Magnetization curves of an Ising model on the bcc lattice, with J₁, J₃ and J₄

The infinite bcc lattice consists of the integer points (x, y, z) with all three coordinates even or all odd, with metric R² = x² + y² + z². Each site has a spin σ = ±1, and H = Σ J σᵢσⱼ, counting each pair once, with couplings labelled by symmetry class.

class | R² | example | pairs per site
1 | 3 | (0,0,0) to (1,1,1) | 4
3 | 8 | (0,0,0) to (2,2,0) | 6
4 | 11 | (0,0,0) to (3,1,1) | 12

Bound the least energy per site E₀ at each magnetization M from 0 to 1, for (J₁, J₃, J₄) = (5, −1, −1), (−10, 5, 1), (8, 4, 1) and (10, 3, 1).

With spatial averages M = ⟨σ⟩ and C = ⟨σᵢσⱼ⟩, the energy per site is E = 4J₁C₁ + 6J₃C₃ + 12J₄C₄. An inequality that holds in every state of a small cluster can be averaged over all the cluster's symmetry images. That makes it a linear constraint on these moments in any configuration, periodic or not. Below, a, b, c, … are the values on a cluster's sites, in order, and brackets give the classes of their pairs. Coexisting domains of two structures attain the chord between their points (M, E). Kanamori's method proves a chord to be E₀ by writing E minus the chord as a sum of nonnegative terms.

For (5, −1, −1), E = 20C₁ − 6C₃ − 12C₄. A search of periodic cells suggests these structures, with moments (M, C₁, C₃, C₄):
I: σ = −1 only where x ≡ 0 mod 2 (2-site cell, B2 order); (0, −1, 1, −1); E = −14
II: σ = −1 only where x + y + z ≡ 0, 2 mod 5 (5-site cell); (1/5, −2/5, 1/5, 1/5); E = −58/5
III: σ = +1 everywhere; (1, 1, 1, 1); E = 2

On the 7-site cluster a (−1,1,−1), b (0,0,0), c (2,0,0), d (0,2,0), e (2,2,0), f (−1,1,1), g (1,1,1) [ab, ad, bf, bg, cg, df, dg, eg in class 1; af, bc, bd, ce, de, fg in a further class 2, with R² = 4; ag, be, cd in 3; ac, ae, cf, ef in 4], ⟨(a+b−c+d−e+f−g)²⟩ = 7 + 8C₁ − 6C₃ − 8C₄ ≥ 1, as the sum is odd, so L₁ = 3 + 4C₁ − 3C₃ − 4C₄ ≥ 0.
On the 13-site cluster a (0,0,0), b (2,0,0), c (0,2,0), d (2,2,0), e (1,−1,1), f (−1,1,1), g (1,1,1), k (3,1,1), l (1,3,1), m (0,0,2), o (2,0,2), p (0,2,2), r (2,2,2), add these lines, whose means follow the arrows:
  −(a + b + c + d + e + f + k + l + m + o + p + r) − 4g → −16M
  2(ag + bg + cg + dg + gm + go + gp + gr) + ae + af + be + bk + cf + cl + dk + dl + em + eo + fm + fp + ko + kr + lp + lr → 32C₁
  −(ef + ek + fl + kl) → −4C₃
  −(ak + al + bf + bl + ce + ck + de + df + ep + er + fo + fr + km + kp + lm + lo) → −16C₄
  am + bo + cp + dr − (eg + fg + gk + gl) → 0, in class 2
Over 2¹³ states the least sum is −20, so L₂ = 5 − 4M + 8C₁ − C₃ − 4C₄ ≥ 0.
On a (1,−1,−1), b (−1,1,−1), c (1,1,−1), d (0,0,0), e (2,0,0), f (0,2,0), g (2,2,0), k (−1,−1,1), l (1,−1,1), m (−1,1,1), o (1,1,1), p (0,0,2), r (2,0,2), s (0,2,2), add:
  −(a + b + g + k + r + s) − 4(c + e + f + l + m + p) − 15(d + o) → −60M
  4(ad + bd + cd + dk + dl + dm + eo + fo + go + op + or + os) + 2(ae + bf + ce + cf + cg + el + fm + kp + lp + lr + mp + ms) → 72C₁
  −(cl + cm + ef + ep + fp + lm) − 3(ao + bo + dg + dr + ds + ko) → −24C₃
  −2(af + ag + ap + ar + be + bg + bp + bs + cp + cr + cs + ek + em + fk + fl + gl + gm + kr + ks + ls + mr) → −42C₄
Over 2¹⁴ states the least sum is −54, so L₃ = 9 − 10M + 12C₁ − 4C₃ − 7C₄ ≥ 0.
Chord I–II is exact, as E − (12M − 14) = (3/5)L₁ + L₂ + (4/5)L₃ ≥ 0.
On a (0,0,0), b (2,0,0), c (0,2,0), d (−1,−1,1), e (1,−1,1), f (−1,1,1), g (1,1,1), k (3,1,1), l (1,3,1), m (0,0,2), o (2,0,2), p (0,2,2), add:
  2d − (k + l) − 2(a + e + f + m) − 3(b + c + o + p) − 8g → −28M
  2(ad + ag + bg + bk + cg + cl + dm + gm + go + gp + ko + lp) + ae + af + be + cf + em + eo + fm + fp → 32C₁
  −(ao + ap + bm + cm) − 2(dg + kl) → −8C₃
  −(ak + al + bf + bl + ce + ck + ep + fo + km + kp + lm + lo) − 2(bd + cd + do + dp) → −20C₄
  2(am + bo + cp) − (ab + ac + gk + gl + mo + mp) → 0, in class 2
Over 2¹² states the least sum is −24, so L₄ = 6 − 7M + 8C₁ − 2C₃ − 5C₄ ≥ 0.
Chord II–III is exact, as E − (17M − 15) = L₃ + L₄ ≥ 0.

So in a field, with energy E − hM, M = 0 for 0 < h < 12, M = 1/5 for 12 < h < 17 and M = 1 for h > 17. A linear program at fixed M also bounds E₀, starting from the range that the one-site moment leaves each term alone (Fréchet's inequalities). The table gives its bound at the M of I and II as larger clusters are admitted, and the worst gap there, relative to the 14 by which I beats a random arrangement with the same M, which has E = 0.

M | 0 | 1/5 | gap
each term alone (Fréchet) | −38 | −30 | 171%
plus L on ≤ 7 sites | −20 | −78/5 | 43%
plus L on ≤ 12 sites | −110/7 | −426/35 | 12%
plus L on ≤ 13 sites | −14 | −12 | 2.9%
plus L on ≤ 14 sites | −14 | −58/5 | 0

For (−10, 5, 1), E = −40C₁ + 30C₃ + 12C₄. The candidates are:
IV: σ = −1 only where x − z ≡ 0, 2 mod 8 (4-site cell); (0, 1/2, 0, −1/6); E = −22
V: σ = −1 only where x − z ≡ 0 mod 3 (3-site cell); (1/3, 1/3, −1/9, −1/9); E = −18
VI: σ = −1 only at (0,0,0), (0,0,2), (0,2,2), with periods (1,1,1), (4,0,−4), (0,4,−4) (12-site cell); (1/2, 1/2, 1/6, 1/12); E = −14
III: M = 1, E = 2

On the centred tetrahedron a (0,0,0), b (2,2,0), c (1,1,1), d (2,0,2), e (0,2,2) [ac, bc, cd, ce in 1; ab, ad, ae, bd, be, de in 3], ⟨(a+b−c+d+e)²⟩ = 5 − 8C₁ + 12C₃ ≥ 1, so L₅ = 1 − 2C₁ + 3C₃ ≥ 0.
On a (1,1,−1), b (0,0,0), c (2,0,0), d (0,2,0), e (2,2,0), f (1,−1,1), g (−1,1,1), k (1,1,1), l (3,1,1), m (1,3,1), o (0,0,2), p (2,0,2), r (0,2,2), s (1,1,3), add:
  8k − (e + p + r) − 2(c + d + l + m + o + s) − 3b → −10M
  −(ab + ac + ad + ae + bf + bg + cf + dg + fo + fp + go + gr) − 2(ek + kp + kr) − 4(ck + dk + ko) − 6bk → −36C₁
  af + ag + al + am + be + bp + br + cd + co + do + fg + fl + fs + gm + gs + lm + ls + ms → 18C₃
  bl + bm + bs + cm + cs + dl + ds + es + lo + lr + mo + mp → 12C₄
  2(bc + bd + bo) + ce + cp + de + dr + op + or − 4(kl + km + ks) → 0, in class 2
Over 2¹⁴ states the least sum is −20, so L₆ = 10 − 5M − 18C₁ + 9C₃ + 6C₄ ≥ 0.
On a (1,1,−1), b (0,0,0), c (2,0,0), d (0,2,0), e (2,2,0), f (1,−1,1), g (−1,1,1), k (1,1,1), l (3,1,1), m (1,3,1), o (0,0,2), p (2,0,2), r (0,2,2), s (2,2,2), add:
  10k − (b + c + d + e) − 2(f + g + l + m) − 3(o + p + r + s) − 4a → −18M
  −(ab + ac + ad + ae + bf + bg + cf + cl + dg + dm + el + em) − 2(bk + ck + dk + ek) − 4(ko + kp + kr + ks) → −36C₁
  2(af + ag + al + am) + be + bp + br + cd + co + cs + do + ds + ep + er + fg + fl + gm + lm + os + pr → 24C₃
  ao + ap + ar + as + fr + fs + gp + gs + lo + lr + mo + mp → 12C₄
  bc + bd + bo + ce + cp + de + dr + es + op + or + ps + rs − 2(fk + gk + kl + km) − 4ak → 0, in class 2
Over 2¹⁴ states the least sum is −22, so L₇ = 11 − 9M − 18C₁ + 12C₃ + 6C₄ ≥ 0.
On a (1,1,−1), b (0,0,0), c (2,0,0), d (0,2,0), e (2,2,0), f (1,−1,1), g (−1,1,1), k (1,1,1), l (3,1,1), m (1,3,1), o (0,0,2), p (2,0,2), r (0,2,2), s (2,2,2), t (1,1,3), add:
  12k − 2(a + f + g + l + m + t) − 3(b + c + d + e + o + p + r + s) → −24M
  −4(bk + ck + dk + ek + ko + kp + kr + ks) → −32C₁
  af + ag + al + am + be + bp + br + cd + co + cs + do + ds + ep + er + fg + fl + ft + gm + gt + lm + lt + mt + os + pr → 24C₃
  ao + ap + ar + as + bl + bm + bt + cg + cm + ct + df + dl + dt + ef + eg + et + fr + fs + gp + gs + lo + lr + mo + mp → 24C₄
  bc + bd + bo + ce + cp + de + dr + es + op + or + ps + rs − 2(ak + fk + gk + kl + km + kt) → 0, in class 2
Over 2¹⁵ states the least sum is −24, so L₈ = 3 − 3M − 4C₁ + 3C₃ + 3C₄ ≥ 0.
Chord IV–V is not proved: E − (12M − 114/5) = 4L₅ + (6/5)L₆ + (2/5)L₇ + (4/5)L₈ ≥ 0 falls 4/5 short, at moments (1/5, 2/5, −1/15, −1/5) for which no structure was found.
On the sites of L₅, ⟨(a+b−c+d+e−2)²⟩ = 9 − 12M − 8C₁ + 12C₃ ≥ 1, so L₉ = 2 − 3M − 2C₁ + 3C₃ ≥ 0.
Chord V–VI is exact, as E − (24M − 26) = 2L₇ + 2L₉ ≥ 0.
On the tetrahedron a (2,0,0), b (0,2,0), c (1,1,1), d (0,0,2) [ac, bc, cd in 1; ab, ad, bd in 3], ⟨(a+b−c+d−1)²⟩ = 5 − 4M − 6C₁ + 6C₃ ≥ 1, so L₁₀ = 2 − 2M − 3C₁ + 3C₃ ≥ 0.
On a (−1,−1,−1), b (1,1,−1), c (0,0,0), d (2,0,0), e (0,2,0), f (1,−1,1), g (−1,1,1), k (1,1,1), l (0,0,2), m (2,2,2), add:
  6(c + k) − 5(a + b + d + e + f + g + l + m) → −28M
  −2ck − 4(ac + bc + cf + cg + dk + ek + kl + km) → −34C₁
  2(ab + af + ag + bf + bg + de + dl + dm + el + em + fg + lm) → 24C₃
  2(bl + dg + ef) + ad + ae + al + bm + fm + gm → 12C₄
Over 2¹⁰ states the least sum is −26, so L₁₁ = 13 − 14M − 17C₁ + 12C₃ + 6C₄ ≥ 0.
Chord VI–III is exact, as E − (32M − 30) = 2L₁₀ + 2L₁₁ ≥ 0.
So M = 1/2 for 24 < h < 32 and M = 1 for h > 32. This leaves out the structures next to an unproved chord. At M = 0 the linear program's bound, with Fréchet's inequalities always kept, drops from −45/2 to −51/2 without L₅, −24 without L₆ and −71/3 without L₈. No other single L matters there.

For (8, 4, 1), E = 32C₁ + 24C₃ + 12C₄. The candidates are:
I: M = 0, E = −20
VII: σ = −1 only where z ≡ 0 mod 3 (3-site cell, C11b order); (1/3, −1/3, 1/9, 1/9); E = −20/3
VIII: σ = −1 only where 2x + z ≡ 0 mod 5 (5-site cell); (3/5, 1/5, 1/5, 7/15); E = 84/5
IX: σ = −1 only where 3x − z ≡ 0 mod 12 (6-site cell); (2/3, 1/3, 1/3, 4/9); E = 24
X: σ = −1 only at (0,0,0), with periods (2,2,2), (2,−2,2), (−2,2,2) (8-site cell); (3/4, 1/2, 1/2, 1/2); E = 34
III: M = 1, E = 68

On (0,0,0), (1,1,1) [in class 1], L₁₂ = ⟨(1−a)(1−b)⟩ = 1 − 2M + C₁ ≥ 0.
On the octahedron a (1,1,−1), b (2,0,0), c (0,2,0), d (1,−1,1), e (−1,1,1), f (0,0,2) [ab, ac, bd, ce, df, ef in 1; ad, ae, bc, bf, cf, de in 3; af, be, cd in 4], ⟨(a+b+c+d+e+f−1)²⟩ = 7 − 12M + 12C₁ + 12C₃ + 6C₄ ≥ 1, so L₁₃ = 1 − 2M + 2C₁ + 2C₃ + C₄ ≥ 0.
Chord I–VII is exact, as E − (40M − 20) = 8L₁₂ + 12L₁₃ ≥ 0.
On the sites of L₁₃, ⟨(a+b+c+d+e+f−3)²⟩ = 15 − 36M + 12C₁ + 12C₃ + 6C₄ ≥ 1, so L₁₄ = 7 − 18M + 6C₁ + 6C₃ + 3C₄ ≥ 0.
Chord VII–VIII is exact, as E − (88M − 36) = 8L₁₂ + 4L₁₄ ≥ 0.
On (0,0,0), (2,2,0) [in class 3], L₁₅ = ⟨(1−a)(1−b)⟩ = 1 − 2M + C₃ ≥ 0.
On a (1,1,−1), b (0,0,0), c (2,2,0), d (1,−1,1), e (−1,1,1), f (2,0,2), g (0,2,2) [ab, ac, bd, be, df, eg in 1; ad, ae, bc, bf, bg, cf, cg, de, fg in 3; af, ag, cd, ce, dg, ef in 4], ⟨(a+b+c+d+e+f+g−4)²⟩ = 23 − 56M + 12C₁ + 18C₃ + 12C₄ ≥ 1, so L₁₆ = 11 − 28M + 6C₁ + 9C₃ + 6C₄ ≥ 0.
Chord VIII–IX is exact, as E − (108M − 48) = 20L₁₂ + 6L₁₅ + 2L₁₆ ≥ 0.
On (0,0,0), (3,1,1) [in class 4], L₁₇ = ⟨(1−a)(1−b)⟩ = 1 − 2M + C₄ ≥ 0.
On a cluster of 17 sites, optimized weights (not listed), checked on all 2¹⁷ states, give L₁₈ = 58 − 138M + 25C₁ + 37C₃ + 30C₄ ≥ 0.
Chord IX–X is not proved: E − (120M − 1292/23) = (536/23)L₁₂ + (256/23)L₁₅ + (36/23)L₁₇ + (8/23)L₁₈ ≥ 0 falls 4/23 short, at moments (17/23, 11/23, 11/23, 11/23) for which no structure was found.
Chord X–III is exact, as E − (136M − 68) = 32L₁₂ + 24L₁₅ + 12L₁₇ ≥ 0.
So M = 0 for 0 < h < 40, M = 1/3 for 40 < h < 88, M = 3/5 for 88 < h < 108 and M = 1 for h > 136. This leaves out the structures next to an unproved chord. At M = 0 the linear program's bound drops from −20 to −36 without L₁₃. No other single L matters there.

For (10, 3, 1), E = 40C₁ + 18C₃ + 12C₄. The candidates are:
I: M = 0, E = −34
XI: σ = −1 only at (0,0,0), (0,2,0), (0,0,2), with periods (2,2,2), (2,−2,2), (−2,2,2) (8-site cell); (1/4, −1/2, 1/2, −1/2); E = −17
VII: M = 1/3, E = −10
XII: σ = −1 only at (0,0,0), with periods (0,2,0), (2,0,2), (2,0,−2) (4-site cell); (1/2, 0, 1/3, 0); E = 6
IX: M = 2/3, E = 74/3
X: M = 3/4, E = 35
III: M = 1, E = 70

Chord I–XI is exact, as E − (68M − 34) = 22L₁₂ + 9L₁₃ + 3L₁₇ ≥ 0.
On the sites of L₁₆, ⟨(a+b+c+d+e+f+g−2)²⟩ = 11 − 28M + 12C₁ + 18C₃ + 12C₄ ≥ 1, so L₁₉ = 5 − 14M + 6C₁ + 9C₃ + 6C₄ ≥ 0.
Chord XI–VII is exact, as E − (84M − 38) = 28L₁₂ + 2L₁₉ ≥ 0.
On a (0,0,−2), b (−1,−1,−1), c (1,1,−1), d (0,−2,0), e (−2,0,0), f (0,0,0), g (2,0,0), k (0,2,0), l (1,−1,1), m (−1,1,1), o (1,1,1), p (3,1,1), r (1,3,1), s (0,0,2), t (2,2,2), u (1,1,3), add:
  −3(a + d + e + f + o + p + r + u) − 6(b + c + g + k + l + m + s + t) → −72M
  2fo + ab + ac + bd + be + bf + cf + cg + ck + dl + em + fl + fm + gl + go + gp + km + ko + kr + ls + ms + os + ot + pt + rt + su + tu → 28C₁
  ad + ae + bc + bl + bm + cl + cm + de + gk + gs + gt + ks + kt + lm + pr + pu + ru + st → 18C₃
  al + am + bg + bk + bs + cd + ce + ct + dm + el + gr + gu + kp + ku + lt + mt + ps + rs − (ao + do + eo + fp + fr + fu) → 12C₄
Over 2¹⁶ states the least sum is −30, so L₂₀ = 15 − 36M + 14C₁ + 9C₃ + 6C₄ ≥ 0.
Chord VII–XII is exact, as E − (96M − 42) = 12L₁₂ + 2L₂₀ ≥ 0.
Chord XII–IX is exact, as E − (112M − 50) = 28L₁₂ + 2L₁₆ ≥ 0.
Chord IX–X is not proved: E − (124M − 1338/23) = (720/23)L₁₂ + (118/23)L₁₅ + (36/23)L₁₇ + (8/23)L₁₈ ≥ 0 falls 4/23 short, at moments (17/23, 11/23, 11/23, 11/23) for which no structure was found.
Chord X–III is exact, as E − (140M − 70) = 40L₁₂ + 18L₁₅ + 12L₁₇ ≥ 0.
So M = 0 for 0 < h < 68, M = 1/4 for 68 < h < 84, M = 1/3 for 84 < h < 96, M = 1/2 for 96 < h < 112 and M = 1 for h > 140. This leaves out the structures next to an unproved chord. At M = 0 the linear program's bound drops from −34 to −38 without L₁₃. No other single L matters there.

The searches whose results were kept took 8 s.